Ground-state bootstrap of a pair of quartic oscillators

On the whole of ℝ², with ħ = 1, H = ½(p_x² + p_y²) + V and
  V = 0.5(x² + y²) + 0.5(x⁴ + y⁴) + xy.
Bound the ground energy E₀ on both sides.

Bounds, including derived ones, are rounded outwards (lower ones down, upper ones up). Widths, growth factors and percentages come from the printed numbers, and keep two significant digits.

Expanded, V = 0.5x⁴ + 0.5y⁴ + 0.5x² + xy + 0.5y². The ground state is invariant under (x, y) → (−x, −y) and (x, y) → (y, x). The partial derivatives of V are
  V_x = 2x³ + x + y
  V_y = 2y³ + x + y
Stationarity, ⟨[H, O]⟩ = 0, gives
  O = xp_x: ⟨p_x²⟩ = 2⟨x⁴⟩ + ⟨x²⟩ + ⟨xy⟩
So E₀ = ⟨ε⟩, with ε = 1.5x⁴ + 1.5y⁴ + x² + 2xy + y².

Every state has ⟨O†O⟩ ≥ 0, and the ground state also has ⟨O†[H, O]⟩ ≥ 0, as O cannot lower its energy. For O = ∂_x + W, with a polynomial W, these are ⟨P⟩ ≥ 0 and ⟨N⟩ ≥ 0, where
  P = xV_x + W² − W_x, N = ½V_xx − 2WV_x + 0.5|∇W|², and likewise in the other variables.

From below:
  O = ∂_x + 1.3x + 0.4y: P₁ = 2x⁴ + 2.69x² + 2.04xy + 0.16y² − 1.3
  O = ∂_y + 0.4x + 1.3y: P₂ = 2y⁴ + 0.16x² + 2.04xy + 2.69y² − 1.3
  ε − 0.5P₁ − 0.5P₂ = 0.5x⁴ + 0.5y⁴ − 0.425x² − 0.04xy − 0.425y² + 1.3
This equals 1.09 + vᵀGv, where the positive pivots of G's Gaussian elimination show that it is a sum of squares:
  v = (y², xy, x², 1), G = [0.5, 0, −0.03, −0.2125; 0, 0.06, 0, −0.02; −0.03, 0, 0.5, −0.2125; −0.2125, −0.02, −0.2125, 0.21], pivots ≈ 0.50, 0.060, 0.50, 0.011
Hence E₀ ≥ 1.09.

From above:
  O = ∂_x + 2.2x: N₃ = −8.8x⁴ − 1.4x² − 4.4xy + 2.92
  O = ∂_y + 2.2y: N₄ = −8.8y⁴ − 4.4xy − 1.4y² + 2.92
  −ε − 0.23N₃ − 0.23N₄ = 0.524x⁴ + 0.524y⁴ − 0.678x² + 0.024xy − 0.678y² − 1.3432
This equals −1.81 + Σ vᵀGv:
  v = (y², x², 1), G = [0.524, 0, −0.346; 0, 0.524, −0.346; −0.346, −0.346, 0.4668], pivots ≈ 0.52, 0.52, 0.0099
  v = (y, x), G = [0.014, 0.012; 0.012, 0.014], pivots ≈ 0.014, 0.0037
Hence E₀ ≤ 1.81.

Give weight 1 to x and y and weight 2 to each momentum. Both conditions, for all O up to a total weight, and stationarity, for products of two such O, form a semidefinite program in the moments. Its least and greatest ⟨H⟩ bound E₀, and its duals are checked exactly. The width between the bounds is relative to the zero-point energy, E₀ − min V ≈ 1.36.

constraints | free moments | lower | upper | width | seconds
⟨V⟩ with position moments only | 5 | −0.0001 | none | — | 0.02
weight 2, without ⟨O†[H, O]⟩ ≥ 0 | 5 | 1.12 | none | — | 0.02
weight 2 (8 operators) | 5 | 1.12 | 1.77 | 0.48 | 0.04
weight 3 (16 operators) | 10 | 1.3611 | 1.385 | 0.018 | 0.05
weight 4 (30 operators) | 16 | 1.3628108 | 1.36305 | 1.8×10⁻⁴ | 0.08
weight 5 (50 operators) | 25 | 1.36281779 | 1.36281806 | 2.0×10⁻⁷ | 0.2

Trial states give E₀ ≤ 1.393 (Hartree product) and E₀ ≤ 1.36281781 (44 oscillator states a variable). The bootstrap's upper bound passes the first at weight 3.

With constraints left out at weight 4, each bound's distance from the opposite end of the best interval, [1.36281779, 1.36281781], grows by the factor in brackets:

restriction | lower | upper
no product of two momenta | 1.362760 (×8.2) | 1.36311 (×1.3)
no O above weight 2 mixes variables | 1.36271 (×15) | 1.36357 (×3.2)
⟨O†O⟩ only without momenta | 1.23 (×19000) | 1.404 (×180)
⟨O†[H, O]⟩ ≥ 0 only to weight 3, stationarity kept | 1.3611 (×250) | 1.385 (×96)
⟨O†O⟩ only to weight 3 | 1.3615 (×190) | 1.3685 (×24)

The same constraints bound other means. The further columns are uncertified.

mean of | certified at weight 4 | a loose optimum at weight 2, without ⟨O†[H, O]⟩ ≥ 0 | Hartree product state
x² | [0.31918, 0.31955] | 0.42 | 0.31
xy | [−0.06091, −0.06062] | −0.12 | 0 within 10⁻⁴
x⁴ | [0.28181, 0.28202] | 0.18 | 0.26
p_x² | [0.82231, 0.82254] | 0.65 | 0.83

The covariance of x and y is in [−0.06091, −0.06062], so they are anticorrelated. The variance of x is at least 0.319, so the dipole sum rule makes its polarizability at least 4 × 0.319² ≥ 0.407. A Gaussian with variances 0.3 and 0.3 gives E₀ ≤ 1.4034, above the best upper bound by 3.0% of the zero-point energy.